A donor at the edge of a square quantum well in a magnetic field

An electron between hard walls at z = 0 and 0.25 has H = ½(p + A)² − 1/r, with r measured from z = 0 on the axis, and A = (−y, x), in effective atomic units. In the continuum, enclose E, the lowest level with L_z = 0, measured from 8π² + 1.

Bounds are rounded outwards (lower ones down, upper ones up), with the costs Δ rounded down, and θ and the lowest K up. Percentages come from the printed bounds, and the one after “at most” is rounded up.

With ρ the distance in the plane, 1/r ≤ 1/ρ, and dropping the diamagnetic term gives the two-dimensional level n = 1/2, E ≥ −2 − 1, the last term being B(L_z − 1)/2.

Subband n is sin(nπz/0.25). The next six subbands, 2, 3, 4, 5, 6 and 7, cost 3, 8, 15, 24, 35 and 48 times 8π² more than the lowest, or at least Δ = 236, 631, 1184, 1894, 2763 and 3789. Hydrogen's ground state and the diamagnetic inequality give ⟨1/r⟩ ≤ √(2⟨K⟩) for the whole kinetic energy K. The ratio of that bound to K's excess over the threshold falls as K grows. So in the higher subbands it is greatest at their lowest K, about 317, where it's √634/236 ≤ θ = 0.11. So 0.89Δ is left after the attraction. Let V(ρ) be the elements of 1/r from the lowest subband, with V₁ the diagonal one. Keeping that subband alone, the planar well of depth V₁ bounds E from above. Completing a square with each higher subband's remaining cost gives the deeper well W = V₁ + ΣV²/(0.89Δ), which bounds it from below. The table shows three of the V. Its W sums five, unrounded, and charges the rest of the variance to the sixth Δ.
ρ | 1/ρ | V₁ | V to 2 | V to 3 | V to 4 | variance of 1/r | W | 0.82/ρ + 0.29 + 0.5ρ²
0.01 | 100 | 9.59 | 4.4 | 2.4 | 1.7 | 32 | 9.70 | 82.3
0.02 | 50.0 | 9.29 | 4.0 | 1.9 | 1.3 | 22 | 9.38 | 41.3
0.03 | 33.3 | 8.93 | 3.5 | 1.5 | 0.90 | 16 | 8.99 | 27.6
0.05 | 20.0 | 8.16 | 2.7 | 0.87 | 0.43 | 8.2 | 8.19 | 16.7
0.09 | 11.1 | 6.73 | 1.5 | 0.25 | 0.10 | 2.4 | 6.74 | 9.41
0.2 | 5.00 | 4.22 | 0.40 | −0.021 | 0.015 | 0.16 | 4.22 | 4.41
0.3 | 3.33 | 3.06 | 0.16 | −0.020 | 0.0077 | 0.025 | 3.06 | 3.07
0.5 | 2.00 | 1.93 | 0.040 | −0.0071 | 0.0026 | 0.0017 | 1.93 | 2.06
0.8 | 1.25 | 1.23 | 0.010 | −0.0021 | 7.7e-4 | 1.2e-4 | 1.23 | 1.64
1 | 1.00 | 0.991 | 0.0055 | −0.0011 | 4.1e-4 | 3.1e-5 | 0.991 | 1.61
The last column is proved to exceed W, so E ≥ −1 − 0.29 − 0.82²/(2·0.5²) ≥ −2.64. The mean squared separation along z is 0.0625·(1/3 − 0.5/π²) ≈ 0.017667, so far out V₁ ≈ 1/ρ − 0.00883/ρ³.

Fine staircases put V₁'s level between −1.92835 and −1.92598, so E ≤ −1.92598. All the V² add up to the variance of 1/r in the lowest subband, so W's sum can stop after a few terms, with the remainder charged to the next Δ:
terms | next Δ | lower | gap/binding | seconds
0 | 236 | −1.92965 | 0.19% | 0.5
1 | 631 | −1.92954 | 0.18% | 0.6
2 | 1184 | −1.92953 | 0.18% | 0.6
3 | 1894 | −1.92953 | 0.18% | 0.6
5 | 3789 | −1.92952 | 0.18% | 0.6
So one subband misses at most 0.19% of the binding energy, which is taken at the upper bound. The staircases' own error is 67% of the last gap.

The one-subband state has ⟨ρ⟩ ≈ 0.591 and ⟨V₁⟩ ≈ 2.32, and ⟨V²⟩/Δ is 0.23/236 ≈ 9.7e-4 for 2, 0.023/631 ≈ 3.6e-5 for 3, 0.0082/1184 ≈ 6.9e-6 for 4, 0.0028/1894 ≈ 1.5e-6 for 5 and 0.0015/2763 ≈ 5.4e-7 for 6 (uncertified).

Scaling the whole geometry, with each E measured from its own subband:
width | θ | lower | upper | gap/binding
0.075 | 0.032 | −2.41084 | −2.40918 | 0.069%
0.15 | 0.064 | −2.16006 | −2.15759 | 0.11%
0.2 | 0.086 | −2.03448 | −2.03149 | 0.15%
0.25 | 0.11 | −1.92952 | −1.92598 | 0.18%
0.3 | 0.13 | −1.83951 | −1.83540 | 0.22%